Ising model on the honeycomb lattice, with J₁, J₂, J₃, J₄ and J₅

The infinite honeycomb lattice consists of the integer points (x, y) with x − y not divisible by 3, with metric R² = x² + xy + y². Each site has a spin σ = ±1, and H = Σ J σᵢσⱼ, counting each pair once, with couplings labelled by symmetry class.

class | R² | example | pairs per site
1 | 1 | (1,0) to (0,1) | 3/2
2 | 3 | (2,0) to (0,1) | 3
3 | 4 | (−1,0) to (1,0) | 3/2
4 | 7 | (−2,0) to (0,1) | 3
5 | 9 | (−2,0) to (1,0) | 3

Bound the ground-state energy per site, E₀, for (J₁, J₂, J₃, J₄, J₅) = (6, 1, −1, −1, 1), (4, 2, 1, −1, 1), (5, 2, 1, −1, −1) and (12, 4, 2, −9, −11).

With spatial averages C = ⟨σᵢσⱼ⟩, the energy per site is E = (3/2)J₁C₁ + 3J₂C₂ + (3/2)J₃C₃ + 3J₄C₄ + 3J₅C₅. An inequality that holds in every state of a small cluster can be averaged over all the cluster's symmetry images. That makes it a linear constraint on these moments in any configuration, periodic or not. Below, a, b, c, … are the values on a cluster's sites, in order, and brackets give the classes of their pairs. Each step adds a constraint that the last optimum violates, and minimizes E again. The steps were picked from a wider search, with the final certificate known.

For (6, 1, −1, −1, 1), E = 9C₁ + 3C₂ − (3/2)C₃ − 3C₄ + 3C₅. Term by term, E ≥ −39/2 at the moments (C₁, C₂, C₃, C₄, C₅) = (−1, −1, 1, 1, −1).
On the triangle a (1,0), b (2,0), c (0,1) [ab, ac in class 1; bc in 2], ⟨(a+b+c)²⟩ = 3 + 4C₁ + 2C₂ ≥ 1, as the sum is odd, so L₁ = 1 + 2C₁ + C₂ ≥ 0. It was −2 at the last optimum; now linear programming gives E ≥ −27/2 at (−1, 1, 1, 1, −1).
On the triangle a (−1,0), b (2,0), c (0,2) [bc in 3; ac in 4; ab in 5], (a+b−c)² ≥ 1 gives L₂ = 1 − C₃ − C₄ + C₅ ≥ 0. It was −2; now E ≥ −21/2 at (−1, 1, −1, 1, −1).
On (0,−1), (1,0), (2,0) [bc in 1; ab in 2; ac in 4], (b+c−a)² ≥ 1 gives L₃ = 1 + C₁ − C₂ − C₄ ≥ 0. It was −2; now E ≥ −17/2 at (−1/3, −1/3, −1, 1, −1).
On (0,1), (3,1), (0,4) [all pairs in class 5], (a+b+c)² ≥ 1 gives L₄ = 1 + 3C₅ ≥ 0. It was −2; now E ≥ −15/2 at (−1/3, −1/3, −1/3, 1, −1/3).
On (1,0), (3,1), (0,2) [ac in 2; ab, bc in 4], (a−b+c)² ≥ 1 gives L₅ = 1 + C₂ − 2C₄ ≥ 0. It was −4/3; now E ≥ −29/4 at (−1/2, 0, 1/6, 1/2, −1/3).
On a (1,−1), b (1,0), c (2,0), d (−1,1), e (0,2) [ab, bc in 1; ac, bd, be, de in 2; ad, ce in 3; ae, cd in 4], ⟨(a+b+c−d−e)²⟩ = 5 + 4C₁ − 4C₃ − 4C₄ ≥ 1, so L₆ = 1 + C₁ − C₃ − C₄ ≥ 0. It was −1/6; now E ≥ −7 at (−1/2, 0, 0, 1/2, −1/3).
On a (1,−1), b (−1,0), c (1,0), d (2,0), e (0,2) [ac, cd in 1; ab, ad, ce in 2; bc, de in 3; ae, be in 4; bd in 5], ⟨(a+b+c+d−e)²⟩ = 5 + 4C₁ + 2C₂ − 4C₄ + 2C₅ ≥ 1, so L₇ = 2 + 2C₁ + C₂ − 2C₄ + C₅ ≥ 0. It was −1/3; now E ≥ −41/6 at (−5/9, 1/9, 1/9, 1/3, −1/3).
On a (1,0), b (0,1), c (2,1), d (3,1), e (0,2) [ab, be, cd in 1; ac, ae, ce in 2; bc in 3; ad, de in 4; bd in 5], ⟨(a+b−c−d+e)²⟩ = 5 + 6C₁ − 2C₂ − 2C₃ − 4C₄ − 2C₅ ≥ 1, so L₈ = 2 + 3C₁ − C₂ − C₃ − 2C₄ − C₅ ≥ 0. It was −2/9; now E ≥ −27/4 at (−1/2, 0, 1/6, 1/3, −1/3).
The certificate is E + 27/4 = (45/16)L₁ + (15/16)L₄ + (9/8)L₆ + (9/16)L₇ + (3/8)L₈, in which no term is negative. From above, a search of periodic cells suggests σ = −1 only where 4x − y ≡ 1, 2, 4, 8, 10, 11, 17, 19 mod 24 (16-site cell). Per cell 18 of 24, 24 of 48, 10 of 24, 16 of 48 and 32 of 48 pairs are antiparallel, which matches the optimum, so E₀ = −27/4.
Relative to the ordering energy (a uniformly random configuration’s energy minus this one’s), 27/4, the gap went 189%, 100%, 56%, 26%, 11%, 7.4%, 3.7%, 1.2%, 0, and dropping one constraint reopens it to 78% (L₁), 19% (L₄), 2.2% (L₆), 2.2% (L₇) or 1.2% (L₈). For general couplings the multipliers are (9J₁ + 12J₂ − 3J₃ + 24J₄)/16 on L₁, (3J₁ − 12J₂ − J₃ + 8J₄ + 16J₅)/16 on L₄, (12J₂ − 3J₁ − 15J₃)/8 on L₆, (12J₂ + 9J₃ − 3J₁ − 24J₄)/16 on L₇ and (3J₁ − 12J₂ + 3J₃)/8 on L₈. Varying J₂ alone, the proof holds for 1/4 ≤ J₂ ≤ 5/4. Below 1/4 the structure is beaten by σ = −1 only where x − y ≡ 1, 4, 8, 11 mod 12 (8-site cell), with moments (−2/3, 1/3, 0, 0, −1/3).

For (4, 2, 1, −1, 1), E = 6C₁ + 6C₂ + (3/2)C₃ − 3C₄ + 3C₅. With L₁ to L₈, E ≥ −17/2 at (0, −1, −1, 0, −1/3).
On (2,0), (0,1), (1,2) [all pairs in class 2], (a+b+c)² ≥ 1 gives L₉ = 1 + 3C₂ ≥ 0. It was −2; now E ≥ −15/2 at (−1/3, −1/3, −1, 1/3, −1/3).
On (−1,0), (1,0), (2,0) [bc in 1; ab in 3; ac in 5], (a+b+c)² ≥ 1 gives L₁₀ = 1 + C₁ + C₃ + C₅ ≥ 0. It was −2/3; now E ≥ −13/2 at (−1/3, −1/3, −1/3, 1/3, −1/3).
On a (1,0), b (2,0), c (0,1), d (2,1), e (0,2) [ab, ac, bd, ce in 1; ad, ae, bc, de in 2; be, cd in 3], ⟨(a+b+c+d+e)²⟩ = 5 + 8C₁ + 8C₂ + 4C₃ ≥ 1, so L₁₁ = 1 + 2C₁ + 2C₂ + C₃ ≥ 0. It was −2/3; now E ≥ −11/2 at (−1/3, −1/3, 1/3, 1/3, −1/3).
On a (1,−1), b (−1,0), c (1,0), d (2,0), e (0,1) [ac, cd, ce in 1; ab, ad, ae, be, de in 2; bc in 3; bd in 5], ⟨(a+b+c+d+e)²⟩ = 5 + 6C₁ + 10C₂ + 2C₃ + 2C₅ ≥ 1, so L₁₂ = 2 + 3C₁ + 5C₂ + C₃ + C₅ ≥ 0. It was −2/3; now E ≥ −31/6 at (−1/3, −1/9, −1/9, 4/9, −1/3).
The certificate is E + 31/6 = (5/12)L₄ + (1/4)L₅ + (5/4)L₇ + L₁₁ + (1/2)L₁₂. Take σ = −1 only where 4x − y ≡ 1, 2, 8, 10, 13, 17 mod 18 (12-site cell). Per cell 12 of 18, 20 of 36, 10 of 18, 10 of 36 and 24 of 36 pairs are antiparallel, which matches the optimum, so E₀ = −31/6.
Relative to the ordering energy, 31/6, the gap went 65%, 45%, 26%, 6.5%, 0, and dropping one constraint reopens it to 3.7% (L₄), 6.5% (L₅), 6.5% (L₇), 2.6% (L₁₁) or 6.5% (L₁₂). The simpler choice of σ = −1 only where x − y ≡ 1, 5 mod 9 (6-site cell) has moments (−1/3, 1/9, 1/9, 5/9, −1/3), so the certificate's nonzero terms are L₁₁ = 2/3 and L₁₂ = 4/3, and it lies 2/3 + (1/2)·(4/3) = 4/3 above the lower bound.

For (5, 2, 1, −1, −1), E = (15/2)C₁ + 6C₂ + (3/2)C₃ − 3C₄ − 3C₅. With L₁ to L₁₂, E ≥ −37/5 at (−1/5, −1/3, 1/15, 1/3, 1).
On (−2,0), (1,0), (0,1) [bc in 1; ac in 4; ab in 5], (b+c−a)² ≥ 1 gives L₁₃ = 1 + C₁ − C₄ − C₅ ≥ 0. It was −8/15; now E ≥ −6 at (−1/3, −1/3, 1/3, 1/3, 1/3).
The certificate is E + 6 = (3/4)L₁ + (3/4)L₉ + (3/2)L₁₁ + 3L₁₃. Take σ = −1 only where 4x − y ≡ 1, 2, 4, 11 mod 12 (8-site cell). Per cell 8 of 12, 16 of 24, 4 of 12, 8 of 24 and 8 of 24 pairs are antiparallel, which matches the optimum, so E₀ = −6.
Relative to the ordering energy, 6, the gap went 23%, 0, and dropping one constraint reopens it to 5.6% (L₁), 10% (L₉), 21% (L₁₁) or 23% (L₁₃). For general couplings the multipliers are (3J₁ − 6J₃ + 18J₄ − 12J₅)/4 on L₁, 3J₅ − 3J₄ on L₆, (4J₂ + 2J₄ − J₁ − 2J₃ − 4J₅)/4 on L₉, (3J₃ − 6J₄ + 6J₅)/2 on L₁₁ and −3J₅ on L₁₃. Varying J₃ alone, the proof holds for 0 ≤ J₃ ≤ 3/2. Above 3/2 the structure is beaten by σ = −1 only at (1,0), (0,1), (1,2), with periods (3,0), (0,3) (6-site √3×√3 cell), with moments (−1/9, −1/3, −1/9, −1/9, 1).

For (12, 4, 2, −9, −11), E = 18C₁ + 12C₂ + 3C₃ − 27C₄ − 33C₅. With L₁ to L₁₃, E ≥ −43 at (1/3, −1/3, −1, 1/3, 1).
On the sites of L₁₀, (a+b−c)² ≥ 1 gives L₁₄ = 1 − C₁ + C₃ − C₅ ≥ 0. It was −4/3; now E ≥ −39 at (1/3, −1/3, 1/3, 1/3, 1).
On the sites of L₆, ⟨(b+d+e−a−c)²⟩ = 5 − 4C₁ + 8C₂ − 4C₃ − 4C₄ ≥ 1, so L₁₅ = 1 − C₁ + 2C₂ − C₃ − C₄ ≥ 0. It was −2/3; now E ≥ −113/3 at (1/9, −1/3, 1/9, 1/9, 1).
The certificate is E + 113/3 = (8/3)L₉ + 25L₁₃ + 5L₁₄ + 2L₁₅ + 3(1 − C₅). Take σ = −1 only where y ≡ 0 mod 3 (6-site √3×√3 cell). Per cell 4 of 9, 12 of 18, 4 of 9, 8 of 18 and 0 of 18 pairs are antiparallel, which matches the optimum, so E₀ = −113/3.
Relative to the ordering energy, 113/3, the gap went 14%, 3.5%, 0, and dropping one constraint reopens it to 3.5% (L₉), 34% (L₁₃), 14% (L₁₄) or 3.5% (L₁₅). As C₃ = 1/9 + (2/9)L₉ + (1/3)L₁₃ + (2/3)L₁₄ − (1/3)L₁₅ − (1 − C₅), any configuration within ε of E₀ has 1/9 − (1/3)ε ≤ C₃ ≤ 1/9 + (2/15)ε.

The searches whose results were kept took 0.03 s, with candidate clusters and inequalities already listed.